A Delsarte–Yudin test of an extended cyclic code of length 24 and dimension 12 over GF(2) as a ground state of 1/r⁴ on S²³

N = 4096 classical particles lie on the unit sphere in ℝ²⁴, and r is the chord between two. The energy E sums 1/r⁴ over all 8386560 pairs, and E₀ is its minimum. The candidate is the sequences of length 23 over GF(2) that obey the linear recurrence with characteristic polynomial z¹² + z¹¹ + z¹⁰ + z⁹ + z⁸ + z⁵ + z² + 1, each followed by its sum, with each symbol replaced by ±1 and the whole vector normalized.

Bounds are rounded outwards (lower ones down, upper ones up). Unlike other decimals, differences from a bound (also as percentages) use its printed value, and shares of the slack are rounded so that they add up.

Words that differ in w places have the inner product 1 − (1/12)w. The code is linear, and listing it gives each word's partners as 759 at w = 8, 2576 at w = 12, 759 at w = 16, 1 at w = 24.

With t = x·y = 1 − r²/2, a pair has f(t) = 1/(2 − 2t)². The zonal polynomials of S²³ are P₁ = t, P₂ = (24t² − 1)/23, P₃ = (26t³ − 3t)/23, P₄ = (728t⁴ − 156t² + 3)/575, P₅ = (168t⁵ − 56t³ + 3t)/115, P₆ = (1792t⁶ − 840t⁴ + 84t² − 1)/1035, P₇ = (2176t⁷ − 1344t⁵ + 210t³ − 7t)/1035, … Decimals are calculated from unrounded values, and then rounded.
t | partners n | f | P₂ | P₃ | P₄ | P₅
−1 | 1 | 1/16 | 1 | −1 | 1 | −1
−1/3 | 759 | 9/64 | 5/69 | 1/621 | −433/46575 | 31/9315
0 | 2576 | 1/4 | −1/23 | 0 | 3/575 | 0
1/3 | 759 | 9/16 | 5/69 | −1/621 | −433/46575 | −31/9315
So E/N = ½ Σ n f = 75375/128. The candidate's structure factors S_k = 1 + Σ n P_k are S₁ = 0, S₂ = 0, S₃ = 0, S₄ = 896/675, S₅ = 0, S₆ = 1408/10935, S₇ = 0, so it's a 3-design. Any configuration's S_k are sums of squares, and for h = Σ c_k P_k,
2E/N = 4096c₀ − h(1) + Σ n (f − h) + Σ_(k≥1) c_k S_k.
A bound needs h ≤ f and c₁, c₂, … ≥ 0.

Interpolating f at its own −1, −1/3, −1/3, 0, 0, 1/3, 1/3 gives Newton coefficients 1/16, 15/128, 9/64, 27/128, 9/32, 297/512, 567/512, and h = 0.288733 + (243743/372736) P₁ + (734551/688128) P₂ + (9729/6656) P₃ + 1.59013 P₄ + (40365/28672) P₅ + (83835/131072) P₆. It proves E₀/N ≥ 587.77, and misses the candidate by (c₄S₄ + c₆S₆)/2 ≈ 1.10.

In an ideal 6-design, the 4095 partners would have Σt = −1, Σt² = 509/3, Σt³ = −1, Σt⁴ = 243/13, Σt⁵ = −1, Σt⁶ = 229/91. Radau quadrature puts them at −1 and the roots of 6916t³ + 234t² − 741t − 9, that is at −1, −0.3388, −0.0121, 0.317, with weights 0.56, 716.6, 2517.33, 860.5. Let h touch f nearby. The divided differences of f at −1, −1/3, −1/3, 0, 0, 4/13, 4/13 start, order by order, with 1/16, 15/128, 9/64, 27/128, 9/32, 637/1152, 5239/5184.
Newton's products expand as
t + 1 = 1 + P₁
(t + 1)(t + 1/3) = 3/8 + (4/3) P₁ + (23/24) P₂
(t + 1)(t + 1/3)² = 13/72 + (209/234) P₁ + (115/72) P₂ + (23/26) P₃
(t + 1)(t + 1/3)²t = 209/5616 + (71/234) P₁ + (2875/3024) P₂ + (115/78) P₃ + (575/728) P₄
(t + 1)(t + 1/3)²t² = 71/5616 + (241/2184) P₁ + (1357/3024) P₂ + (115/117) P₃ + (2875/2184) P₄ + (115/168) P₅
(t + 1)(t + 1/3)²t²(t − 4/13) = 1447/2044224 + (125/9464) P₁ + (11477/157248) P₂ + (437/1521) P₃ + (1579525/2725632) P₄ + (6095/6552) P₅ + (1035/1792) P₆
So h = 0.288681 + 0.652791 P₁ + 1.06097 P₂ + 1.43512 P₃ + 1.5357 P₄ + 1.31863 P₅ + 0.583695 P₆. The slack f − h = (169/10368)(t + 1)(t + 1/3)²t²(t − 4/13)²(71 − 62t)/(1 − t)² is nonnegative on [−1, 1). Hence E₀/N ≥ (4096c₀ − h(1))/2 ≈ (4096 × 0.288681 − 11881/1728)/2, and
587.78 ≤ E₀/N ≤ 588.87.

These bounds differ by 1.09, which is 28% of the 3.83 saved over random positions. Of the slack, 2.8% comes from t = 1/3, 93.7% from S₄ and 3.5% from S₆.

Lower degrees give 511 (degree 1, contacts at −0.0002), 539 (degree 2, contacts at −1, 0.041), 579.3 (degree 3, contacts at −0.206, 0.201), 583.3 (degree 4, contacts at −1, −0.166, 0.232) and 587.5 (degree 5, contacts at −0.358, −0.025, 0.31).